Casimir bounds for V₈Cr₄ as a tube of 3 stacked squares

Sites 1, 2, 3, 4, 9, 10, 11, 12 are V⁴⁺ (s = 1/2); sites 5, 6, 7, 8 are Cr³⁺ (s = 3/2). H = Σ J Sᵢ·Sⱼ over 20 bonds (model values, cm⁻¹):
J = 40 on 1–2, 1–4, 2–3, 3–4, 9–10, 9–12, 10–11, 11–12
J = 20 on 1–5, 2–6, 3–7, 4–8, 5–9, 6–10, 7–11, 8–12
J = 10 on 5–6, 5–8, 6–7, 7–8
Bound E₀, the lowest of its 65,536 energies, by splitting H into solvable pieces.

Bounds, including those in the coupled state's steps, are rounded outwards (lower ones down, upper ones up). Gaps, the slack and its shares come from the printed numbers.

If H is a sum of pieces, E₀ is at least the sum of their lowest eigenvalues. S(A) sums the spins on the sites A, so S(A)² = Σ s(s+1) + 2Σ Sᵢ·Sⱼ. Two such spins of sizes a and b, coupled to c (written a ⊗ b → c), have S(A)·S(B) = [c(c+1) − a(a+1) − b(b+1)]/2. Images are under the 16 symmetries generated by (2 4)(6 8)(10 12), (1 2)(3 4)(5 6)(7 8)(9 10)(11 12) and (1 9)(2 10)(3 11)(4 12).

Minimizing each bond, E₀ ≥ −8×40×(1/2)×(1/2 + 1) − 8×20×(1/2)×(3/2 + 1) − 4×10×(3/2)×(3/2 + 1) = −590. That would need S₅·S(1,6,8,9) = −2×1.25 − 2×3.75 = −10, below its minimum −7.5.

A star is a site with some of its neighbours. A linear program shares the couplings among stars:
  20 S₁·S(2,4,5) ≥ −20×(1/2)×(5/2 + 1) = −35 [8 images]
  5 S₅·S(6,8) ≥ −5×(3/2)×(3 + 1) = −30; likewise S₆·S(5,7), S₇·S(6,8) and S₈·S(5,7)
Pairs in several pieces get their full J: 2×20 = 40 on 1–2; 2×5 = 10 on 5–6 (and pairs equivalent by symmetry). So E₀ ≥ −8×35 − 4×30 = −400. Bicliques such as S(1,3)·S(2,4) gain nothing.

Any state's mean energy bounds E₀ from above. A collinear state with 2, 4, 5, 7, 10, 12 down satisfies every bond and gives −4×22.5 − 8×15 − 8×10 = −290. In a coupled state Sᵢ acts as gᵢS(A) (projection theorem), with g = 1 at first. Joining A to B adds the energy K times the product S(A)·S(B), where K = Σ J gᵢgⱼ over the bonds between them:
  Align S(1,3,6) to 5/2: g = 1/5 for s = 1/2 and 3/5 for s = 3/2.
  Align S(7,10,12) to 5/2: g = 1/5 for s = 1/2 and 3/5 for s = 3/2.
  S(1,3,6) with S₂, 5/2 ⊗ 1/2 → 2: product (6 − 8.75 − 0.75)/2 = −1.75, K = 2×40×(1/5) + 20×(3/5) = 28, energy −49; g scales by (8.75 − 1.75)/6 = 7/6 and −1/6.
  S(1,2,3,6) with S₈, 2 ⊗ 3/2 → 7/2: product (15.75 − 6 − 3.75)/2 = 3, K = 0, energy 0; g scales by (6 + 3)/15.75 = 4/7 and 3/7.
  S(1,2,3,6,8) with S₄, 7/2 ⊗ 1/2 → 3: product (12 − 15.75 − 0.75)/2 = −2.25, K = 2×40×(2/15) + 20×(3/7) = 404/21, energy −303/7; g scales by (15.75 − 2.25)/12 = 9/8 and −1/8.
  S(1,2,3,4,6,8) with S₉, 3 ⊗ 1/2 → 7/2: product (15.75 − 12 − 0.75)/2 = 1.5, K = 0, energy 0; g scales by (12 + 1.5)/15.75 = 6/7 and 1/7.
  S(1,2,3,4,6,8,9) with S₅, 7/2 ⊗ 3/2 → 2: product (6 − 15.75 − 3.75)/2 = −6.75, K = 20×(9/70) + 10×(27/70) + 10×(81/196) + 20×(1/7) = 1315/98, energy < −90.573; g scales by (15.75 − 6.75)/6 = 3/2 and −1/2.
  S(1…6,8,9) with S₁₁, 2 ⊗ 1/2 → 5/2: product (8.75 − 6 − 0.75)/2 = 1, K = 0, energy 0; g scales by (6 + 1)/8.75 = 4/5 and 1/5.
  S(1…6,8,9,11) with S(7,10,12), 5/2 ⊗ 5/2 → 0: product (0 − 8.75 − 8.75)/2 = −8.75, K > 19.7820, energy < −173.092.
So E₀ ≤ −49 − 303/7 − 90.573 − 173.092 < −355.95, with S = 0.

method | certified E₀ | relative gap to −375.32
20 bonds | ≥ −590.00 | 57%
+ 76 stars | ≥ −400.00 | 6.6%
+ 11 bicliques | ≥ −400.00 | 6.6%
+ mixtures of S(A)², S(B)², S(A)·S(B) on pairs, ≤ 6 connected sites, stars or bicliques (<0.1 s) | ≥ −400.00 | 6.6%
SDP, ⟨O†O⟩ ≥ 0 for O linear in the spins (10 moments, <0.1 s) | ≥ −658.33 | 75%
SDP, O quadratic (162 moments, 0.2 s) | ≥ −377.16 | 0.49%
collinear | ≤ −290.00 | 23%
coupled | ≤ −355.95 | 5.2%
matrix-product state (52 multiplets kept, S = 0, 0.5 s) | ≤ −375.32 | 0

Uncertified ⟨Sᵢ·Sⱼ⟩, averaged over images, in the matrix-product state (coupled state in brackets): −0.38 (−0.33) on 1–2, −0.92 (−0.92) on 1–5, −2.71 (−2.61) on 5–6. The last split's slack, −375.32 + 400 = 24.68, divides among its pieces by how far their means in that state (from unrounded correlations) exceed their minima:
piece | mean | minimum | share with images
20 S₁·S(2,4,5) | −33.35 | −35 | 53%
5 S₅·S(6,8) | −27.13 | −30 | 47%